The order of the levels of a sum of inverse powers

In the continuum in three dimensions, H = −∇² + V(r) (ħ = 1, mass ½), with V(r) = −2/r − 3/r^(3/2). A level's label starts with its number of radial nodes plus ℓ + 1. In what order do the lowest levels come, and how short a proof does each step have?

Bounds are rounded outwards (lower ones down, upper ones up), and each staircase's heights away from the curve that it bounds, sometimes with an extra margin. Gaps between levels come from the printed numbers.

At a fixed energy ε, w = √r times the radial function obeys w″ = Qw in the variable ln r, with Q = (ℓ + ½)² + r²(V − ε). By Sturm's theorem its zeros count the sector's levels below ε, and raising Q can only remove zeros. So a staircase above Q can prove that one level is below ε, and a staircase below Q that the next is above. The table lists consecutive levels from a validated integration, with the running number of states, not counting spin. It then gives the gap to the next level, between the middles of their intervals and relative to the lower one's binding energy, a separating ε, and the fewest steps found for the two staircases, with at most 60 each and round radii.

level | E between | states | gap | ε | steps
1s | −42.64 and −42.63 | 1 | 93% | −9 | 5 + 5
2s | −3.002 and −3.001 | 2 | 52% | −1.9 | 13 + 5
2p | −1.445 and −1.444 | 5 | 51% | −1.1 | 9 + 12
3s | −0.7111 and −0.7110 | 6 | 39% | −0.52 | 18 + 13
3p | −0.4320 and −0.4319 | 9 | 21% | −0.37 | 19 + 11
3d | −0.3406 and −0.3405 | 14 | 19% | −0.32 | 21 + 35
4s | −0.2758 and −0.2757 | 15 | 31% | −0.22 | 26 + 20
4p | −0.1909 and −0.1908 | 18 | 17% | −0.17 | 30 + 24
4d | −0.1589 and −0.1588 | 23 | – | – | –

Three of these pairs of staircases are written out below. On a step of height ±k², let a be k times its length in ln r. Then y = w′/w becomes k(y + k tanh a)/(k + y tanh a) for +k², and k(y − k tan a)/(k + y tan a) for −k². A finite first step starts w at y = k, and the last step adds a zero if it's entered with y < −k. A wall is an infinitely high step, which starts w at zero or ends the count. Each row gives the radius where a step ends, its height (proved in interval arithmetic), a, the new y and the zeros so far. The proof itself uses unrounded a and y.

For 2s < −1.9, Q = 0.25 − 3√r − 2r + 1.9r², and a staircase above Q must give at least two zeros:
r | height | a | y | zeros
0.0045 | 0.26 | – | 0.5099 | 0
0.014 | 0.04 | 0.2270 | 0.3534 | 0
0.0275 | −0.13 | 0.2434 | 0.2122 | 0
0.046 | −0.3 | 0.2818 | 0.04826 | 0
0.075 | −0.48 | 0.3387 | −0.1911 | 0
0.125 | −0.71 | 0.4304 | −0.6452 | 0
0.54 | −1.03 | 1.485 | 1.947 | 1
1.35 | −2.47 | 1.440 | −0.9601 | 1
1.7 | −1.57 | 0.2888 | −1.725 | 1
2.1 | 0.09 | 0.06339 | −2.683 | 1
2.75 | 4.15 | 0.5493 | −4.874 | 1
4.2 | 19.22 | 1.857 | 11.88 | 2
∞ | wall | – | – | 2

For 2p > −1.9, Q = 2.25 − 3√r − 2r + 1.9r², and a staircase below Q must give no zeros:
r | height | a | y | zeros
0.23 | 0.451 | – | 0.6716 | 0
0.45 | −0.278 | 0.3539 | 0.3242 | 0
1.75 | −0.86 | 1.259 | −1.226 | 0
2.6 | 0.6 | 0.3067 | −1.881 | 0
∞ | 5.056 | – | k ≈ 2.249 | 0

For 2p < −1.1, Q = 2.25 − 3√r − 2r + 1.1r², and a staircase above Q must give at least one zero:
r | height | a | y | zeros
0.23 | 2.26 | – | 1.503 | 0
0.46 | 0.41 | 0.4438 | 0.8947 | 0
0.67 | −0.47 | 0.2578 | 0.5311 | 0
0.95 | −1.05 | 0.3578 | 0.1240 | 0
2 | −1.58 | 0.9357 | −1.395 | 0
2.55 | −0.48 | 0.1683 | −2.300 | 0
3.3 | 2.18 | 0.3807 | −4.062 | 0
4.9 | 12.23 | 1.382 | 41.14 | 1
∞ | wall | – | – | 1

For 3s > −1.1, Q = 0.25 − 3√r − 2r + 1.1r², and a staircase below Q must give at most two zeros:
r | height | a | y | zeros
0.0026 | 0.09 | – | 0.3000 | 0
0.0093 | −0.06 | 0.3122 | 0.1584 | 0
0.0195 | −0.21 | 0.3393 | −0.003019 | 0
0.036 | −0.39 | 0.3829 | −0.2550 | 0
0.061 | −0.61 | 0.4119 | −0.6955 | 0
0.115 | −0.99 | 0.6309 | −2.906 | 0
0.41 | −2.31 | 1.932 | 0.1842 | 1
0.63 | −2.96 | 0.7390 | −1.261 | 1
2.65 | −3.96 | 2.859 | −0.5763 | 2
3.5 | −2.21 | 0.4136 | −1.481 | 2
4.7 | 1.11 | 0.3106 | −2.017 | 2
∞ | 8.64 | – | k ≈ 2.939 | 2

For 3p < −0.37, Q = 2.25 − 3√r − 2r + 0.37r², and a staircase above Q must give at least two zeros:
r | height | a | y | zeros
0.14 | 2.26 | – | 1.503 | 0
0.27 | 0.86 | 0.6091 | 1.067 | 0
0.39 | 0.18 | 0.1560 | 0.8154 | 0
0.52 | −0.34 | 0.1677 | 0.5794 | 0
0.65 | −0.85 | 0.2057 | 0.3422 | 0
0.77 | −1.31 | 0.1939 | 0.1109 | 0
0.92 | −1.7 | 0.2321 | −0.1933 | 0
1.1 | −2.15 | 0.2620 | −0.6081 | 0
1.35 | −2.64 | 0.3328 | −1.343 | 0
2.8 | −3.26 | 1.317 | 4.443 | 1
4.7 | −5.46 | 1.210 | −0.2905 | 1
5.4 | −4.73 | 0.3019 | −1.010 | 1
6.1 | −3.59 | 0.2309 | −1.664 | 1
6.8 | −2.06 | 0.1559 | −2.311 | 1
7.6 | 0.16 | 0.04449 | −3.085 | 1
8.8 | 4.41 | 0.3079 | −4.379 | 1
10.5 | 12.33 | 0.6202 | −7.817 | 1
15.5 | 48.34 | 2.708 | 8.096 | 2
∞ | wall | – | – | 2

For 3d > −0.37, Q = 6.25 − 3√r − 2r + 0.37r², and a staircase below Q must give no zeros:
r | height | a | y | zeros
0.96 | 1.73 | – | 1.315 | 0
1.4 | 0.62 | 0.2971 | 1.041 | 0
1.8 | −0.18 | 0.1066 | 0.7884 | 0
2.25 | −0.88 | 0.2093 | 0.4998 | 0
2.75 | −1.43 | 0.2400 | 0.1880 | 0
5 | −1.86 | 0.8153 | −1.099 | 0
5.8 | −1.21 | 0.1633 | −1.533 | 0
6.7 | −0.13 | 0.05201 | −1.992 | 0
8 | 1.69 | 0.2305 | −2.600 | 0
10 | 5.44 | 0.5205 | −3.181 | 0
∞ | 13.76 | – | k ≈ 3.709 | 0